An infinite square tube of F, with a cell of 2.8 bohr and model ions

The chain runs along x with period a = 2.8 bohr, and each cell holds F at ±(0, 1.4, 1.4), ±(0, 1.4, −1.4), given as (x/a, y, z) with y and z in bohr. The atoms are clamped model ions, with Z = 7, r_c = 0.49 for F. They repel as point charges, and attract an electron by −Z[erf(2r/r_c + 2) + erf(2r/r_c − 2)]/2r. Electrons, N = 28 per cell, move in all of three-dimensional space with kinetic energy p²/2 and repulsion 1/r (atomic units). Bound the ground-state energy per cell, e, in the limit of long periodic supercells. Then do the same for a second geometry (zigzag chain), with N = 14. That chain runs along x with period a = 4.5 bohr, and each cell holds F at (0, 0.7, 0), (1/2, −0.7, 0), given as (x/a, y, z) with y and z in bohr.

Bounds are rounded outwards (lower ones down, upper ones up). Gaps, percentages and bounds on energy differences come from the printed numbers.

From below. Replace the repulsion by erf(r/s)/r with s = 0.88, which is smaller and has a positive Fourier transform. Its energy then lies above its tangent at any reference charge (Onsager). Neutralize each ion by Gaussian clouds ∝ exp(−r²/w²), with the charges 4.6 (w = 1) + 2.4 (w = 2). The electrons become independent, and a cloud of charge q adds q erf(r/√(w² + s²))/r to its ion's potential, which makes it short-ranged:

r | 0.3 | 0.5 | 1 | 2
F | 1.9 | −2.4 | −2.6 | −0.31

The constants per cell are −N/(s√π) = −17.95 for the electrons' self-energy, −53.79 for the clouds', and 12.58 from the leftover repulsions Σqq′ erfc(d/√(w² + w′² + s²))/d between sites at distance d. They come from these pairs, at unrounded d:

pair | d | number per cell | energy
F–F | 2.800 | 8 | 10.31
F–F | 3.960 | 10 | 2.00
F–F | 4.850 | 4 | 0.18
F–F | 5.600 | 4 | 0.05
F–F | 6.261 | 8 | 0.03
others | – | – | 0.005

Neumann walls can only lower the levels, so cut space at a centred tube of cross-section 10 × 10. Outside it the potential exceeds −0.038, and electrons that find no lower level are placed at that floor. Each screened ion's potential is negative from the walls on, so adding its mirror images lowers the potential inside and makes it periodic. Those bands are certified with 4402 cosine and plane waves, where a Schur complement for the others costs 0.017, and on 23 k-points, where concavity in k costs 0.033. With both allowances they sum to at least −24.26, and the occupied ones, with all but the farthest waves' part of that complement, are:

band | parity | near k = 0 | sampled range | electrons | energy
1 | even in y, even in z | −2.151 | −2.151 to −1.759 | 2 | −3.975
2 | odd in y, even in z | −1.907 | −1.907 to −1.506 | 2 | −3.482
3 | even in y, odd in z | −1.907 | −1.907 to −1.506 | 2 | −3.482
4 | odd in y, odd in z | −1.658 | −1.658 to −1.236 | 2 | −2.971
5 | even in y, even in z | −0.977 | −1.210 to −0.809 | 2 | −1.949
6 | even in y, odd in z | −0.740 | −0.989 to −0.591 | 2 | −1.490
7 | odd in y, even in z | −0.740 | −0.989 to −0.591 | 2 | −1.490
8 | even in y, even in z | −0.959 | −0.959 to −0.607 | 2 | −1.619
9 | odd in y, odd in z | −0.223 | −0.780 to −0.136 | 2 | −0.739
10 | even in y, even in z | −0.006 | −0.738 to 0.004 | 1.65 | −0.876
11 | even in y, odd in z | −0.403 | −0.511 to −0.317 | 2 | −0.814
12 | odd in y, even in z | −0.403 | −0.511 to −0.317 | 2 | −0.814
13 | even in y, odd in z | 0.094 | −0.274 to 0.111 | 1.22 | −0.194
14 | odd in y, even in z | 0.094 | −0.274 to 0.111 | 1.22 | −0.194
15 | odd in y, odd in z | −0.128 | −0.128 to 0.197 | 1.22 | −0.106
The floor takes the other 0.69 of the 28 electrons, with energy −0.026. The energies total −24.221. Concavity, the farthest waves and rounding take off another 0.039.

From above. Take Bloch orbitals that vanish on the walls (3985 waves, periodic parts frozen around each of 8 k-points). Confining the electric field to the tube can only raise its energy (Thomson), which bounds the electrostatics by an Ewald sum over mirror images, whose cores only repel. The freezing damps exchange at separation r by no more than a factor 1 − (r/12)², and what lies beyond is negative and dropped.

trial state | kinetic | ions and Hartree ≤ | exchange ≤ | e ≤ | time
unpolarized | 38.72 | −93.62 | −13.89 | −68.7 | 21 s

The lower bound depends on the clouds as follows, each with its own s. The sums list the three constants in the order above, and gaps are relative to the trial state's exchange energy.

clouds | s | constants + bands | e ≥ | gap to −68.7, over 13.89 | time
points (w = 0) | 1.5 | −10.53 − 73.72 + 1.18 − 15.32 | −98.4 | 214% | 5 s
7 (w = 1.3) | 0.9 | −17.55 − 54.02 + 8.23 − 20.36 | −83.7 | 108% | 5 s
4.6 (w = 1) + 2.4 (w = 2) | 0.88 | −17.95 − 53.79 + 12.58 − 24.26 | −83.5 | 107% | 5 s

At fixed clouds, s trades two losses, measured here in the best trial state: the dropped repulsion erfc(r/s)/r, mirror images included, and the energy of the density's fluctuations about its mean.

s | dropped repulsion | fluctuations | constants + bands | e ≥
0.4 | 1.22 | 26.6 | −39.49 − 58.98 + 9.95 − 11.45 | −100.0
0.62 | 3.06 | 13.7 | −25.48 − 56.89 + 10.86 − 15.71 | −87.3
0.88 | 6.46 | 7.57 | −17.95 − 53.79 + 12.58 − 24.26 | −83.5
1.1 | 10.4 | 5.04 | −14.36 − 50.93 + 14.61 − 34.63 | −85.4
1.3 | 14.6 | 3.68 | −12.15 − 48.30 + 17.01 − 45.58 | −89.1

The walls can also be moved in. The spreads are the electrons' uncertified rms y and z.

tube | potential outside ≥ | e ≥ (Neumann) | spread | e ≤ (Dirichlet) | spread
7 × 7 | −0.68 | −88.7 | some at the floor | −66.1 | 1.58, 1.59
9 × 9 | −0.100 | −83.7 | some at the floor | −68.5 | 1.66, 1.66
10 × 10 | −0.038 | −83.5 | some at the floor | −68.7 | 1.68, 1.68

So −83.5 ≤ e ≤ −68.7, a gap of 0.529 per electron. Per cell it is 107% of the trial exchange energy and 22% of the upper bound's size. Narrowing the tube to 7 × 7 costs 5.2 below and 2.6 above, and there the proved floor outside, which is not sharp, limits the Fermi level. At s = 0.88 the two losses make up 43.6% and 51.1% of the gap, and the band sum's allowances 0.3%, which leaves 5.0% for the rest.

The second chain. With s = 0.95 and the clouds 5.3 (w = 1.1) + 1.7 (w = 2), the pair terms include 3.061 from 2 F–F at 2.650, 0.129 from 2 F–F at 4.500 and 0.001 from 2 F–F at 6.894. In a tube of 9 × 8, the floor outside is −0.0096 and the bands fill to that floor:

band | parity | near k = 0 | sampled range | electrons | energy
1 | even in z | −1.837 | −1.837 to −1.659 | 2 | −3.537
2 | even in z | −1.278 | −1.603 to −1.278 | 2 | −2.849
3 | even in z | −0.752 | −0.752 to −0.608 | 2 | −1.405
4 | even in z | −0.381 | −0.554 to −0.332 | 2 | −0.834
5 | odd in z | −0.534 | −0.534 to −0.360 | 2 | −0.933
6 | odd in z | −0.068 | −0.306 to −0.068 | 2 | −0.325
7 | even in z | −0.292 | −0.306 to 0.096 | 1.43 | −0.283
The floor takes the other 0.57 of the 14 electrons, with energy −0.005. The energies total −10.171. Concavity, the farthest waves and rounding take off another 0.019.

trial state | kinetic | ions and Hartree ≤ | exchange ≤ | e ≤ | time
unpolarized | 17.072 | −45.718 | −6.441 | −35.08 | 3 s

clouds | s | constants + bands | e ≥ | gap to −35.08, over 6.441 | time
points (w = 0) | 1.6 | −4.937 − 34.557 + 0.710 − 9.405 | −48.19 | 204% | 9 s
7 (w = 1.3) | 0.97 | −8.143 − 26.599 + 2.689 − 10.042 | −42.10 | 109% | 9 s
5.3 (w = 1.1) + 1.7 (w = 2) | 0.95 | −8.314 − 26.706 + 3.191 − 10.190 | −42.02 | 108% | 9 s

s | dropped repulsion | fluctuations | constants + bands | e ≥
0.43 | 0.585 | 12.4 | −18.369 − 29.533 + 2.379 − 4.254 | −49.78
0.66 | 1.42 | 6.53 | −11.968 − 28.437 + 2.652 − 6.109 | −43.87
0.95 | 2.99 | 3.54 | −8.314 − 26.706 + 3.191 − 10.190 | −42.02
1.2 | 4.73 | 2.33 | −6.582 − 25.079 + 3.845 − 15.155 | −42.98
1.4 | 6.32 | 1.74 | −5.642 − 23.772 + 4.494 − 19.579 | −44.50

tube | potential outside ≥ | e ≥ (Neumann) | spread | e ≤ (Dirichlet) | spread
6 × 5 | −0.22 | −42.81 | some at the floor | −34.21 | 1.05, 0.810
7 × 6 | −0.078 | −42.23 | some at the floor | −34.80 | 1.11, 0.863
9 × 8 | −0.0096 | −42.02 | some at the floor | −35.08 | 1.20, 0.935

So −42.02 ≤ e ≤ −35.08, a gap of 0.496 per electron. Per atom (4 in the first cell and 2 in the second), the second energy minus the first lies between −3.84 and 3.34, though the upper bounds alone differ by −0.37.